Building the Kantorovich potential of four electrons on 11 sites of a body-centred cubic lattice

A finite lattice model has four electrons, at most one per site. With coordinates in units of 1/√3, the sites are A (1,1,0), B (3,1,0), C (0,0,1), D (2,0,1), E (0,2,1), F (2,2,1), G (1,1,2), H (3,1,2), J (1,3,2), K (0,2,3), L (2,2,3). The Coulomb pair energy 36/r is rounded to w = 36, 31, 22, 19, 18, 14 at squared distances r² = 1, 4/3, 8/3, 11/3, 4, 19/3. The mean occupations are ρ = A 0.3, B 0.5, C 0.2, D 0.1, E 0.3, F 0.2, G 0.5, H 0.3, J 0.6, K 0.4, L 0.6. A plan is a mixture of configurations (lists of occupied sites) with these means, and V is the least mean repulsion of any plan. No quantum state with these occupations has less.

The pair energies are
   B  C  D  E  F  G  H  J  K  L
A 31 36 36 36 36 31 22 22 19 19
B    19 36 19 36 22 31 18 14 19
C       31 31 22 36 19 19 22 18
D          22 31 36 36 19 18 22
E             31 36 19 36 31 22
F                36 36 36 22 31
G                   31 31 36 36
H                      22 19 36
J                         36 36
K                            31

Given any potential u on the sites, call a configuration's repulsion minus its sum of u its net energy. If c is the lowest of the 330 net energies, averaging gives V ≥ c + Σ u_i ρ_i. Start from u = 0. The lowest configuration is BCKL, so V ≥ c = 19 + 14 + 19 + 22 + 18 + 31 = 123.

If every lowest configuration has at most k electrons in a set S, but ρ(S) > k, raising u on S by δ gains δ(ρ(S) − k), until a fuller configuration ties. Each step scans many sets for an S with a large gain. It lists the configurations that are lowest, then one that ties with them soonest and its present net energy. A site written twice counts double, and is raised by 2δ.
1. S = DFGHL has ρ = 1.7 but gets 1 from BCKL. CDFL has 3 there, at 155, so δ = 32/2 = 16. Now u = (0, 0, 0, 16, 0, 16, 16, 16, 0, 0, 16), c = 107, V ≥ 134.2.
2. S = ABEFGJK has ρ = 2.8 but gets at most 2 from BCKL, CDFL, DFKL. ABKL has 3 there, at 133 − 16 = 117, so δ = 10. Now u = (10, 10, 0, 16, 10, 26, 26, 16, 10, 10, 16), c = 87, V ≥ 142.2.
3. S = ACEGJ has ρ = 1.9 but gets at most 1 from ABKL, BCKL, BEHK, DFKL. AGHJ has 3 there, at 159 − 10 − 26 − 16 − 10 = 97, so δ = 10/2 = 5. Now u = (15, 10, 5, 16, 15, 26, 31, 16, 15, 10, 16), c = 82, V ≥ 146.7.
4. S = FGJKL has ρ = 2.3 but gets at most 2 from ABKL, AGHJ, BCEL, BCHJ, BCKL, BEGL, BEHK. DFKL has 3 there, at 155 − 16 − 26 − 10 − 16 = 87, so δ = 5. Now u = (15, 10, 5, 16, 15, 31, 36, 16, 20, 15, 21), c = 72, V ≥ 148.2.
5. S = EJK has ρ = 1.3 but gets 1 from ABKL, AGHJ, BCKL, BEGL, DFKL. AHJK has 2 there, at 140 − 15 − 16 − 20 − 15 = 74, so δ = 2. Now u = (15, 10, 5, 16, 17, 31, 36, 16, 22, 17, 21), c = 70, V ≥ 148.8.
6. S = EFJ has ρ = 1.1 but gets at most 1 from ABKL, AGHJ, AHJK, BCKL, BEGL, DFKL. DEFK has 2 there, at 155 − 16 − 17 − 31 − 17 = 74, so δ = 4. Now u = (15, 10, 5, 16, 21, 35, 36, 16, 26, 17, 21), c = 66, V ≥ 149.2.
7. S = BCFGJK has ρ = 2.4 but gets at most 2 from AGHJ, AHJK, BEGL, DEFK, DEFL, DFKL. BCFK has 4 there, at 135 − 10 − 5 − 35 − 17 = 68, so δ = 2/2 = 1. Now u = (15, 11, 6, 16, 21, 36, 37, 16, 27, 18, 21), c = 64, V ≥ 149.6.
8. S = ACEFGJKL has ρ = 3.1 but gets at most 3 from AGHJ, AHJK, BCFK, BCGJ, BCJL, BEGL, BFGK, BGHJ, BGJK, CFHK, DEFK, DFKL. CFKL has 4 there, at 146 − 6 − 36 − 18 − 21 = 65, so δ = 1. Now u = (16, 11, 7, 16, 22, 37, 38, 16, 28, 19, 22), c = 61, V ≥ 149.7.
9. S = AEFGJJKLL has ρ = 4.1 but gets at most 4 from AGHJ, AHJK, BCFK, BCGJ, BCJL, BEGL, BFGK, BGJK, CFHK, CFKL, DEFK, DFKL. BGJL has 5 there, at 162 − 11 − 38 − 28 − 22 = 63, so δ = 2. Now u = (18, 11, 7, 16, 24, 39, 40, 16, 32, 21, 26), c = 53, V ≥ 149.9.
10. S = EFJ has ρ = 1.1 but gets 1 from AGHJ, AHJK, BCJL, BEGL, BGJK, BGJL, CFKL, DFKL. DEFL has 2 there, at 159 − 16 − 24 − 39 − 26 = 54, so δ = 1. Now u = (18, 11, 7, 16, 25, 40, 40, 16, 33, 21, 26), c = 52, V ≥ 150.

The lowest configurations can now be mixed into ρ, and such a plan attains the bound:
probability | configuration | repulsion | sum of u
0.2 | AHJK | 22 + 22 + 19 + 22 + 19 + 36 = 140 | 88
0.2 | BEGL | 19 + 22 + 19 + 36 + 22 + 36 = 154 | 102
0.1 | AGHJ | 31 + 22 + 22 + 31 + 31 + 22 = 159 | 107
0.1 | BCJL | 19 + 18 + 19 + 19 + 18 + 36 = 129 | 77
0.1 | BGJK | 22 + 18 + 14 + 31 + 36 + 36 = 157 | 105
0.1 | BGJL | 22 + 18 + 19 + 31 + 36 + 36 = 162 | 110
0.1 | CFKL | 22 + 22 + 18 + 22 + 31 + 31 = 146 | 94
0.1 | DEFL | 22 + 31 + 22 + 31 + 22 + 31 = 159 | 107
Hence V = 0.2·140 + 0.2·154 + 0.1·159 + 0.1·129 + 0.1·157 + 0.1·162 + 0.1·146 + 0.1·159 = 150, which is 47.82 below the mean field, Σ_{i<j} w_ij ρ_i ρ_j = 197.82. Relative to that 47.82, the gap was 56% initially, 16% after step 2, 2.5% after step 5, 0.63% after step 8 and 0.21% after step 9.

Other starting points would have given:
trial potential | u, rounded | lowest | V ≥ | gap
the Hartree potential Σ_{j≠i} w_ij ρ_j | 99, 78, 92, 108, 106, 123, 113, 100, 97, 97, 97 | DEFK | 117 | 69%
the Fermi–Amaldi potential, 3/4 of Σ_{j≠i} w_ij ρ_j | 74, 58, 69, 81, 79, 93, 85, 75, 73, 72, 72 | DEFK | 126.2 | 50%
the potential of ρ less the one unit of charge nearest the site (its own first) | 73, 61, 63, 76, 81, 95, 95, 75, 83, 75, 82 | DEFL | 139.9 | 21%